Magnetization steps of spins 1/2 on a polyhedron of 20 triangles and 6 quadrilaterals

All 18 sites have spin s = 1/2. H = Σ J Sᵢ·Sⱼ over 42 bonds:
J = 1 on the path 1–2–…–18, 1–3, 1–6, 1–11, 2–4, 2–11, 3–6, 4–9, 4–10, 5–7, 5–8, 5–9, 6–12, 7–12, 7–14, 8–15, 8–16, 9–18, 10–13, 10–18, 11–13, 12–14, 13–18, 14–17, 15–17, 16–18
Bound the lowest energy E(S) of each total spin. With M the total Sᶻ, which M are provably the ground state's in H − hM?

Bounds on E(S) are rounded outwards (lower ones down, upper ones up), and the largest ε is rounded up. Gaps, steps and percentages come from the printed numbers.

The polarized state has E(9) = 42×0.25 = 10.5. A magnon Σ uᵢS⁻ᵢ lowers this by ε if εuᵢ = Σⱼ J sⱼ(uᵢ − uⱼ). Here Σⱼ J sⱼ is 2 on {1,2,3,15,16,17} and 2.5 on {4…14,18}, which leads to ε(ε − 2)²(ε − 3)⁴(ε² − 5ε + 9/2)(ε³ − 7ε² + (27/2)ε − 5)(ε³ − 7ε² + 15ε − 19/2)² = 0. The largest ε is the top root of ε² − 5ε + 9/2, just under 3.8229. Magnons are bosons whose hard cores and SᶻSᶻ repulsion (J > 0) only raise the energy, so E(9 − k) ≥ 10.5 − 3.8229k, and ε is the saturation field.

For S = 3, split H − (9/8)M into solvable pieces and their symmetry images, whose minima add up to a lower bound. S(A) sums the spins on the sites A, and a ⊗ b → c gives the sizes of two spins and of their sum. M′ is a piece's own M:
  (1/8) S₄·S(2,3,5,10) is least at 1/2 ⊗ 2 → 3/2: (1/8)×(−3/2) = −3/16 [6 images]
  (1/4) S(1,2,3)² − (3/4)M′ is least at spin 1/2: (1/4)×(3/4) − (3/4)×(1/2) = −3/16; likewise S(15,16,17)²
  (1/4) S(1,2,11)² is least at spin 1/2: (1/4)×(3/4) = 3/16; likewise S(1,3,6)², S(2,3,4)², S(8,15,16)², S(14,15,17)² and S(16,17,18)²
  (1/4) S(4,5,9)² − (3/16)M′ is least at spin 1/2: (1/4)×(3/4) − (3/16)×(1/2) = 3/32 [12 images]
  (3/8) S(1,12)·S(6,11) − (3/8)M′ is least at 1 ⊗ 1 → 0: (3/8)×(−2) − (3/8)×0 = −3/4 [6 images]
Bonds in several pieces get their full J: 2×1/2 = 1 on 1–2, 4–9, 5–7; 1/2 + 3/8 + 1/8 = 1 on 1–6, 4–5 (and bonds equivalent by symmetry). The pieces' fields total 3/4 + 3/8 = 9/8 on 1, 2, 3, 15, 16, 17; 2×3/8 + 2×3/16 = 9/8 on 4, 6, 8, 11, 14, 18; 3/8 + 4×3/16 = 9/8 on 5, 7, 9, 10, 12, 13. Subtract the squares' s(s+1) terms, 45/4. The sum is −6×3/16 − 2×3/16 + 6×3/16 + 12×3/32 − 6×3/4 − 45/4 = −15, so at M = S, E(S) ≥ −15 + (9/8)S.

A moment bound minimizes ⟨H⟩ requiring only ⟨O†O⟩ ≥ 0 for spin polynomials O of a given degree, and that S² acts as S(S+1) in the moments used. From degree 2 it also uses two facts about a sector's lowest state: ⟨[H, Sᵢ·Sⱼ×Sₖ]⟩ = 0, and ⟨[O, [H, O]]⟩ ≥ 0 for O = Σ c Sᵢ·Sⱼ. At S = 3 the sizes are 21 (<0.1 s) and 867 (2 s) moments. Certified bounds on E(S), with the pieces retuned for each S:
S | multiplets | magnons ≥ | pieces ≥ | degree 1 ≥ | degree 2 ≥ | trial ≤
8 | 17 | 6.677 | 6.500 | −4.275 | 6.556 | 6.678
7 | 135 | 2.854 | 2.500 | −7.564 | 2.819 | 3.063
6 | 663 | −0.969 | −1.500 | −10.434 | −0.544 | −0.192
5 | 2244 | −4.792 | −5.500 | −12.888 | −3.432 | −3.096
4 | 5508 | −8.615 | −8.967 | −14.311 | −5.819 | −5.502
3 | 9996 | −12.438 | −11.625 | −15.185 | −7.668 | −7.486
2 | 13,260 | −16.261 | −12.000 | −15.765 | −8.728 | −8.188
1 | 11,934 | −20.084 | −12.000 | −16.047 | −9.373 | −8.722
0 | 4862 | −23.907 | −12.000 | −15.925 | −9.642 | −9.158

Relative to the spectrum's width, about 10.5 + 9.158 = 19.658, the worst gaps to the trial energies are 75% for magnons (at S = 0), 21% for pieces (at S = 3), 56% for degree 1 (at S = 8) and 3.3% for degree 2 (at S = 1).

M = S is lowest wherever its trial energy − hS is below the lower bound − hS′ of every other spin S′. That proves these steps below saturation:
  M = 3 between h = −7.486 + 8.728 = 1.242 and −5.819 + 7.486 = 1.667
  M = 7 between h = 3.063 + 0.544 = 3.607 and 6.677 − 3.063 = 3.614
The widest of these, at 1/3 of the full M, spans 11% of the saturation field. The table leaves M = 0, 1, 2, 4, 5, 6 and 8 undecided.